An entropy bound for a polygonal well

(a) A particle in the plane has H = −∇² + N² (ħ²/2m = 1), where N = max[3y, −3x − 3y, x − y, 3x + y]. Enclose its lowest energy E₀.
(b) As in (a), with N = max[3y, −3x − 3y, 2x − y, 3x + y].
(c) As in (a), with N = max[−3x − 3y, 6x − y, 3y].

Bounds are rounded outwards (lower ones down, upper ones up). Percentage gaps come from the rounded numbers as printed.

(a) Cut the polygon N ≤ 1 into triangles from the origin. The polygon's sides are
  3y = 1 from (2/9, 1/3) to (−2/3, 1/3): area 4/27, |∇N|² = 9
  −3x − 3y = 1 from (−2/3, 1/3) to (1/3, −2/3): area 1/6, |∇N|² = 18
  x − y = 1 from (1/3, −2/3) to (1/2, −1/2): area 1/12, |∇N|² = 2
  3x + y = 1 from (1/2, −1/2) to (2/9, 1/3): area 5/36, |∇N|² = 10
So its area is A = 4/27 + 1/6 + 1/12 + 5/36 = 29/54, and |∇N|² has the mean μ = (4/3 + 3 + 1/6 + 25/18)/(29/54) = 318/29.

The logarithmic Sobolev inequality and Gibbs's principle give βE₀ ≥ 2 + ln(πβ/Z) for every β > 0, where Z = ∫exp(−βN²) = A/β. The best β makes the right side 2. The logarithmic Sobolev bound is E₀ ≥ 2√(π/A) = 2√(54π/29) = 6√174·√π/29 > 4.83.

The state exp(−aN²/2) has the energy μa + 1/a. The best width of the trial state gives E₀ ≤ 2√μ = 2√(318/29) = 2√9222/29 < 6.63.

So 4.83 ≤ E₀ ≤ 6.63, a gap of 27% of the upper bound. A grid gives about 5.41 (uncertified).

(b) The polygon's sides are
  3y = 1 from (2/9, 1/3) to (−2/3, 1/3): area 4/27, |∇N|² = 9
  −3x − 3y = 1 from (−2/3, 1/3) to (2/9, −5/9): area 4/27, |∇N|² = 18
  2x − y = 1 from (2/9, −5/9) to (2/5, −1/5): area 4/45, |∇N|² = 5
  3x + y = 1 from (2/5, −1/5) to (2/9, 1/3): area 4/45, |∇N|² = 10
So its area is A = 4/27 + 4/27 + 4/45 + 4/45 = 64/135, and |∇N|² has the mean μ = (4/3 + 8/3 + 4/9 + 8/9)/(64/135) = 45/4.

The logarithmic Sobolev bound is E₀ ≥ 2√(π/A) = 2√(135π/64) = 3√15·√π/4 > 5.14.

The best width of the trial state gives E₀ ≤ 2√μ = 2√(45/4) = 3√5 < 6.71.

So 5.14 ≤ E₀ ≤ 6.71, a gap of 23% of the upper bound. A grid gives about 5.56 (uncertified).

(c) The polygon's sides are
  −3x − 3y = 1 from (−2/3, 1/3) to (2/21, −3/7): area 8/63, |∇N|² = 18
  6x − y = 1 from (2/21, −3/7) to (2/9, 1/3): area 4/63, |∇N|² = 37
  3y = 1 from (2/9, 1/3) to (−2/3, 1/3): area 4/27, |∇N|² = 9
So its area is A = 8/63 + 4/63 + 4/27 = 64/189, and |∇N|² has the mean μ = (16/7 + 148/63 + 4/3)/(64/189) = 141/8.

The logarithmic Sobolev bound is E₀ ≥ 2√(π/A) = 2√(189π/64) = 3√21·√π/4 > 6.09.

The best width of the trial state gives E₀ ≤ 2√μ = 2√(141/8) = √282/2 < 8.40.

So 6.09 ≤ E₀ ≤ 8.40, a gap of 28% of the upper bound. A grid gives about 6.63 (uncertified).